Proving the ground-state spin of a six-site cluster with 10 bonds as a site energy varies

The six sites have one orbital each, and the 10 bonds are 1–2–3–4–5–6, 1–4, 1–6, 2–4, 2–5 and 3–6. The Hamiltonian is H = −t Σ hᵢⱼ + U Σ nᵢ↑nᵢ↓ + V Σ (nᵢ − 1)(nⱼ − 1), where hᵢⱼ = Σσ (c†ᵢσ cⱼσ + h.c.) hops along a bond. Here t = −1, U = 4 and V = 2 on the bonds, so energies are in units of |t|.

Let H(λ) be this Hamiltonian with the energy of sites 1, 3 and 5 lowered by λ. E(S) is the finite model's lowest energy with four electrons and total spin S. Which spin is lowest at each point of 0 ≤ λ ≤ 1.5?

Lower bounds are rounded down, intervals where the spin is proved are rounded inwards, and those that contain a crossing outwards. Percentages come from the printed intervals.

Values on a grid prove nothing in between, but each E is a minimum of functions linear in λ, and so is concave. It therefore lies above the chord through any two lower bounds, between their points, and below the straight line ⟨H(λ)⟩ of any one trial state, whose slope is that state's occupation of the shifted sites, with a minus sign. The lower bounds below come from verified Cholesky factorizations (the numbers of multiplets are 105 for S = 0 and 105 for S = 1; 0.2 s in all), and the lines from the lowest state at each point, rounded upwards.

λ | E(0) ≥ | line above E(0) | E(1) ≥ | line above E(1) | other spins ≥
0 | −6.4297 | −6.4296 − 0.5675λ | −5.6995 | −5.6994 − 0.6982λ | −2.9651
0.7 | −6.8645 | −6.3897 − 0.6782λ | −6.5820 | −4.1927 − 3.4131λ | −4.8686
0.804 | −6.9360 | −6.376 − 0.6964λ | −6.9376 | −4.1826 − 3.4265λ | −5.1539
1 | −7.0849 | −3.5854 − 3.4994λ | −7.6116 | −4.1605 − 3.4509λ | −5.6932
1.5 | −8.8498 | −3.5112 − 3.5589λ | −9.3519 | −4.0883 − 3.5089λ | −7.0780

The lines above E(0) from λ = 0 and 0.7 meet at λ ≈ 0.3604, at a height of −6.6341. The nearest rival chord, under E(1), is at −6.1539 there and clears both ends too, so S = 0 on that whole interval. Between λ = 0.7 and 0.804, the chord under E(1) minus the line −6.3897 − 0.6782λ above E(0) goes from 0.28244 to −0.0026272, which gives S = 0 from 0.7 up to 0.803. The points were chosen one at a time, each near the middle of a long stretch that was still open. Using every interval's chords and the lines from its two ends, they decide this much:

point added | proved | share of the range left open
0 and 1.5 | S = 0 on (0, 0.39); S = 1 on (1.24, 1.5) | 57%
1 | S = 0 on (0, 0.54); S = 1 on (0.82, 1.5) | 19%
0.7 | S = 0 on (0, 0.8025); S = 1 on (0.8056, 1.5) | 0.21%
0.804 | S = 0 on (0, 0.803377); S = 1 on (0.803451, 1.5) | 0.0049%

The singlet and the triplet cross somewhere in 0.803377 ≤ λ ≤ 0.803451. At λ = 0.804 their lines' slopes are −0.6964 and −3.4265, so raising λ favours the triplet.